Lower bounds from smaller clusters, for charges (+3, −1, −1, −1) of masses (1, 1, 1, 1) in a plane

Four point charges move in a continuous plane, with H = Σ pᵢ²/2mᵢ + Σᵢ<ⱼ qᵢqⱼ/rᵢⱼ and ħ = 1. Particles 1 to 4 have charges +3, −1, −1, −1 and masses 1, 1, 1, 1. E is the bottom of the spectrum, at zero total momentum. No exclusion principle is imposed, as if identical particles were bosons or all had different internal states. Labels such as 12 name groups of particles. Bound E by splitting H.

Bounds are rounded outwards (lower ones down, upper ones up). Gaps, and percentages of them, come from the printed numbers.

If H is split into pieces, E is at least the sum of their ground energies. An attraction −g/r with kinetic energy νk²/2, where the momentum k is conjugate to the separation, has the ground energy −2g²/ν. An isolated pair has ν = 1/mᵢ + 1/mⱼ:
attracting pairs | g | ν | energy alone
12, 13, 14 | 3 | 2 | −9

Drop the repulsions (23, 24, 34) and divide each particle's kinetic energy equally among its attractions. Rounded down, the pairs get ν₁₂ = ν₁₃ = ν₁₄ = 4/3, so E ≥ −2[3 × 9/(4/3)] = −40.500. Tuning the shares was found to gain under 1%.

At zero total momentum p₁ can be eliminated, and any combination Σcₙpₙ with cⱼ − cᵢ = 1 (and c₁ = 0) is conjugate to the separation of i and j. A semidefinite program picks
k₁₂ = p₂ + 0.25p₃ + 0.25p₄, ν₁₂ = 1.777
k₁₃ = 0.25p₂ + p₃ + 0.25p₄, ν₁₃ = 1.777
k₁₄ = 0.25p₂ + 0.25p₃ + p₄, ν₁₄ = 1.777
To three decimals, Σνk² is 1.999p₂² + 1.999p₃² + 1.999p₄² + 1.999p₂·p₃ + 1.999p₂·p₄ + 1.999p₃·p₄, and twice the kinetic energy is 2p₂² + 2p₃² + 2p₄² + 2p₂·p₃ + 2p₂·p₄ + 2p₃·p₄. Unrounded, the latter minus the former is positive semidefinite. So E ≥ −2[3 × 9/1.777] ≥ −30.389.

A triple can also keep part of a repulsion. Each takes a positive part of the kinetic form, which fixes its three ν (rounded here, with their shares of the isolated values; the rest of each is spent in triples that lack that pair). Its energy is at least inf (hφ)/φ for its Hamiltonian h and any φ > 0 (Barta). Here log φ is a polynomial of 255 terms in compactified distances, and Bernstein expansions verify the infimum. With optimized shares:
123 (and likewise 124, 134): potential −1.5/r₁₂ − 1.5/r₁₃ + 1/r₂₃, with ν₁₂ = 0.9771 (49%), ν₁₃ = 0.9771 (49%), ν₂₃ = 0.7181 (36%). Its pair 12 alone would have −4.605, and the triple is above −6.3868.
So E ≥ −3 × 6.3868 ≥ −19.161.

From above, 200 correlated Gaussians give E ≤ −18.525, in ball arithmetic. Relative to that energy:
pieces | E ≥ | gap | seconds
pairs, equal shares | −40.500 | 119% | –
pairs, mixed momenta | −30.389 | 64% | 0.02
triples | −19.161 | 3.4% | 68
Thus −19.161 ≤ E ≤ −18.525, from the row for triples. Triples close 95% of the gap that pairs leave.

The rest is uncertified. The triples' own trial energies add up to −19.009, so up to about 24% of their gap comes from bounding them, and the rest from the splitting. With the repulsions dropped, the best triples would give about −29.9. In the Gaussian state the repulsion is 8.70 (23, 24, 34), or 73% of the pairs' gap of 11.864.

The relaxations' optimal ⟨1/r⟩, beside the Gaussian state's:
pairs | coupling | pairs' optimum | triples' optimum | Gaussians
12, 13, 14 | −3 | 6.75 | 5.1 | 5.08
23, 24, 34 | +1 | dropped | 2.7 | 2.90